Beyond T2 with three-electron density matrices: fluorine azide (FNNN) with N1–F at 1.6 Å, (6e, 6o)

The model geometry is planar Cs, with these bond lengths in Å: N1–F 1.35; N1–N2 1.24; N2–N3 1.13. Angles: N1–N2–N3 180°, F–N1–N2 113°. From there N1–F is set to 1.6 Å, the pieces moving rigidly. H is the Coulomb Hamiltonian of 6 electrons in the 6 natural orbitals of a ¹A′ CASSCF/cc-pVDZ solution, with 12 inner orbitals (10 a′, 2 a″) kept full. This finite model is defined by its integrals in double precision, and its lower bounds say nothing about the continuum.

Orbitals (Cs labels; main atomic weights):
1 (a′): in-plane π(N–N); N2 2p 52%, N3 2p 29%
2 (a″): mixed π; N3 2p 62%, N2 2p 19%
3 (a′): σ(N1–F); F 2p 53%, N1 2p 29%
4 (a′): σ*(N1–F); F 2p 33%, N1 2p 33%, N3 2p 20%
5 (a″): π*(N–N); N2 2p 41%, N3 2p 36%
6 (a′): in-plane π*(N–N); N3 2p 37%, N2 2p 35%

The determinant Φ with occupations |222000⟩ lies at −262.5845 hartree. E is H's lowest singlet eigenvalue, in millihartree (mEh) from there, and −E will be called the correlation energy. How much of the gap that the two-electron conditions leave do the four three-electron conditions close, and which of them matter?

Energy bounds are rounded outwards (lower ones down, upper ones up). The gaps and percentages that follow come from the printed numbers, except the last sentence's shares, which are rounded to add up to 100%.

⟨H⟩ is linear in the one- and two-electron density matrices (the moments), so its minimum under conditions that every state obeys is a lower bound, here certified in interval arithmetic. The minimizing moments are called the optimum. With annihilators a, occupations n = a†a and their total N, ⟨B†B⟩ ≥ 0 for any linear combination B of monomials aa (D), a†a† (Q) or a†a (G). For aaa (T1) or a†aa (T2), the three-electron terms cancel in ⟨B†B + BB†⟩ ≥ 0. The moments are spin-invariant, and obey the sum rules ⟨X(N − 6)⟩ = ⟨XS_z⟩ = 0 for X = 1 or a†a.

Full CI (95 ¹A′ functions) gives a state Ψ with the leading weights |222000⟩ 0.874, |220200⟩ 0.048, |202020⟩ 0.018, |121101⟩ 0.012, |112110⟩ 0.0077, |112011⟩ 0.0073. Ψ proves E ≤ −149.9005 and is numerically exact, so a lower bound's gap to that is its own slack. With two-electron moments alone:
conditions | E ≥ | gap | gap over −E | seconds
DQG | −158.33 | 8.4295 | 5.6% | 0.08
DQG+T1 | −153.16 | 3.2595 | 2.2% | 0.1
DQG+T1+T2 | −150.898 | 0.9975 | 0.67% | 0.6

T1 and T2 each ask only that a sum of two squares be positive. With three-electron moments as further unknowns, each square can be held positive alone: ⟨B†B⟩ ≥ 0 for B of type aaa (D3) and a†a†a† (Q3), which add up to T1, and a†aa (E3) and a†a†a (F3), which add up to T2. The sum rules, now also with X = a†a†aa, tie the 20 electron triples to the 15 pairs. The unknowns grow from 204 to 1,579, and the new conditions are matrices of these sizes, by spatial symmetry.
operators | a′ | a″
D3, Q3, spin 1/2 | 36 | 34
D3, Q3, spin 3/2 | 8 | 12
E3, F3, spin 1/2 | 112 | 104
E3, F3, spin 3/2 | 44 | 46

Each line below adds some of them to DQG+T1+T2. An eigenvalue is the least value of a condition's mean square over B with coefficients of norm 1, and the last column has those below −10⁻⁵ of the conditions left out, at the optimum found. That optimum is uncertified. Its three-electron moments do not enter ⟨H⟩ and need not be unique, so one violated inequality can sometimes be mended at no cost, even where the whole condition cannot.
added | E ≥ | gap over −E | share of the DQG+T1+T2 gap closed | seconds | eigenvalues
D3 and Q3 | −150.897 | 0.66% | 0.1% | 16 | E3 −0.0056, F3 −0.0061
E3 | −149.9559 | 0.037% | 94% | 9.1 | D3 −0.00001, Q3 −0.00027, F3 −0.00048
F3 | −149.9589 | 0.039% | 94% | 12 | D3 −0.00023, Q3 −0.00002, E3 −0.00043
E3 and F3 | −149.9144 | 0.0093% | 99% | 7.8 | –
all four | −149.9137 | 0.0088% | 99% | 7.1 | –

With D3 and Q3, the optimum violates F3, for example on orbitals 1 [in-plane π(N–N)], 3 [σ(N1–F)], 4 [σ*(N1–F)] and 6 [in-plane π*(N–N)]. Take B₁ = a†₃↑a†₆↑a₃↓, B₂ = a†₁↑a†₃↑a₄↓ and B₃ = a†₁↑a†₃↑a₆↓.
rounded mean of | Ψ | optimum
B₁†B₁ = (1−n₃↑)n₃↓(1−n₆↑) = n₃↓ − n₃↑n₃↓ − n₃↓n₆↑ + n₃↑n₃↓n₆↑ | 0.00358 | 0.00364
B₂†B₂ = (1−n₁↑)(1−n₃↑)n₄↓ | 0.00158 | 0.00145
B₃†B₃ = (1−n₁↑)(1−n₃↑)n₆↓ | 0.00123 | 0.00119
B₁†B₂ = −(1−n₃↑)a†₁↑a†₃↓a₆↑a₄↓ | 0.00189 | 0.00205
B₁†B₃ = (1−n₃↑)a†₁↑a†₃↓a₆↓a₆↑ | 0.00074 | 0.00141
B₂†B₃ = (1−n₁↑)(1−n₃↑)a†₄↓a₆↓ | −0.00017 | −0.00010
For B = B₁ − B₂ − B₃, the last column gives ⟨B†B⟩ = 0.00364 + 0.00145 + 0.00119 − 2×0.00205 − 2×0.00141 − 2×0.00010 = −0.00084, against 0.00079 in Ψ. T2 lets this pass, because the optimum's ⟨BB†⟩ is about 1.7, which makes up for it. Imposing this 3×3 block alone gains next to nothing.

The optima can be compared with Ψ. In this selection, n with no arrow counts both spins, and S is an orbital's spin.
rounded mean of | Ψ | all four | DQG+T1+T2 | DQG
n₁ | 1.939 | 1.939 | 1.938 | 1.933
n₂ | 1.933 | 1.933 | 1.931 | 1.923
n₃ | 1.865 | 1.865 | 1.864 | 1.855
n₄ | 0.139 | 0.139 | 0.140 | 0.148
n₅ | 0.066 | 0.066 | 0.069 | 0.075
n₆ | 0.058 | 0.058 | 0.059 | 0.065
a†₄↑a†₄↓a₃↓a₃↑ | −0.214 | −0.214 | −0.214 | −0.227
a†₅↑a†₅↓a₂↓a₂↑ | −0.139 | −0.139 | −0.140 | −0.146
a†₆↑a†₆↓a₁↓a₁↑ | −0.088 | −0.088 | −0.089 | −0.133
S₂·S₅ | −0.016 | −0.016 | −0.016 | −0.019
S₄·S₆ | −0.014 | −0.014 | −0.014 | −0.006

So −149.9137 ≤ E ≤ −149.9005. The three-electron conditions divide the gap by about 0.9975/0.0132 = 76, for 12 times the run time. What is left is the sum of the certificate's squares in Ψ. In the one found, before rounding, F3 holds 50%, E3 holds 45%, Q3 holds 3% and the others 2%.